A spin-3 Bose gas with collision energies 0, 1, 3, 3: bounds for all particle numbers

N bosons of spin f = 3 share one spatial mode, so each has 7 states. With n_F the number of pairs of total spin F = 0, 2, 4, 6,
H = n₂ + 3 n₄ + 3 n₆.
Bound the ground-state energy E_N for every N, and the energy per pair e = lim 2E_N/N².

Bounds are rounded outwards (lower ones down, upper ones up). Gaps and percentages come from the printed numbers.

The energy per pair is linear in the fractions x_F of pairs with each F, and any condensate bounds it from above. In one Zeeman state the x_F are squared Clebsch–Gordan coefficients, and the energies are about 3 for |3⟩, 3 for |2⟩, 2.429 for |1⟩ and 2.190 for |0⟩. The lowest has x = (1/7, 4/21, 18/77, 100/231). Among all superpositions of two Zeeman states, the following have the two lowest interior minima. The state √p |3⟩ + √(1 − p) |−3⟩ has 3 p² + 3 (1 − p)² + (40/21) p(1 − p), which is 83/42 ≤ 1.977 at p = 1/2. The state √p |1⟩ + √(1 − p) |−1⟩ has (17/7) p² + (17/7) (1 − p)² + (24/7) p(1 − p), which is 29/14 ≤ 2.072 at p = 1/2. A search over all 7 amplitudes finds nothing below the best of these, so e ≤ 1.977, with x ≈ (0.143, 0.298, 0.058, 0.501).

For k = 1, …, 6, the rank-k multipole's square, N + 2 Σ R_k(F) n_F with the 6j symbol R_k(F) = 7{3 3 F; 3 3 k}, isn't negative. So G_k = Σ R_k(F) x_F ≥ −1/(N − 1), which tends to 0. Minimizing over the x_F under such conditions bounds e from below. Start from e ≥ 0 at x₀ = 1, and each time impose the violated one that gains most.
1. G₁ = (−12 x₀ − 9 x₂ − 2 x₄ + 9 x₆)/12 is −1 there. Imposing G₁ ≥ 0 gives e ≥ 1.714, at x₀ = 3/7 and x₆ = 4/7. In its place, G₃ (which was −1.0) would give 0.857 and G₅ (which was −1.0) would give 0.705.
2. G₃ = (−6 x₀ + x₂ + x₄ + x₆)/6 is −1/3 there. Imposing G₃ ≥ 0 gives e ≥ 1.904, at x₀ = 1/7, x₂ = 1/3 and x₆ = 11/21. In its place, G₅ (which was −0.42) would give 1.904.
All 6 now hold. As Σ x_F = 1,
x₂ + 3 x₄ + 3 x₆ = 40/21 + (4/3) G₁ + (4/7) G₃ + (11/9) x₄,
so for every N, (40/21) N(N − 1) − (40/21) N ≤ 2E_N ≤ (83/42) N(N − 1).

Unrounded, the best condensate has G₁ = 0, G₂ ≈ 0.42, G₃ = 0, G₄ ≈ 0.045, G₅ = 0, G₆ ≈ 0.27. With its energy rounded up to 1.977, the excess of 0.073 over 1.904 comes from the certificate's terms (multiplier times value in the unrounded state), led by (11/9)·0.0584 for x₄ (98%). The other 2% is rounding.

Any q of the bosons have at least the q-particle ground energy, so that energy per pair also bounds e. It can be taken for the plain H, or after subtracting the best multiples of the G_k.
q | levels | e ≥, plain | e ≥, with G_k | gap | time
2 | 4 | 0.000 | 1.904 | 13% | <1 ms
3 | 8 | 1.327 | 1.923 | 9.7% | 70 ms
4 | 18 | 1.327 | 1.932 | 8.1% | 0.1 s
6 | 58 | 1.591 | 1.943 | 6.1% | 0.2 s
8 | 151 | 1.702 | 1.953 | 4.3% | 0.2 s
12 | 676 | 1.803 | 1.960 | 3.0% | 1 s
Gaps are shares of 71/28 − 1.977, the gain over the mean pair energy. So 1.960 ≤ e ≤ 1.977, with the lower bound from the row q = 12, whose own certificate isn't printed. With the energy capped at that upper bound, the linear program proves that the optimal condensate has 0.120 ≤ x₀ and a spin per boson, √(12 G₁), of at most 0.78.

At finite N, the bounds on E_N are:
N | ≥ (same certificate) | ≥ (linear program at this N) | ≤ (diagonalization) | ≤ (condensate)
8 | 45.7 | 45.7 | 47.7 | 55.4
9 | 60.0 | 60.0 | 63.6 | 71.2
12 | 114.2 | 114.2 | 119.1 | 130.5
16 | 213.3 | 213.3 | 222.0 | 237.2
24 | 502.8 | 502.8 | 522.7 | 545.5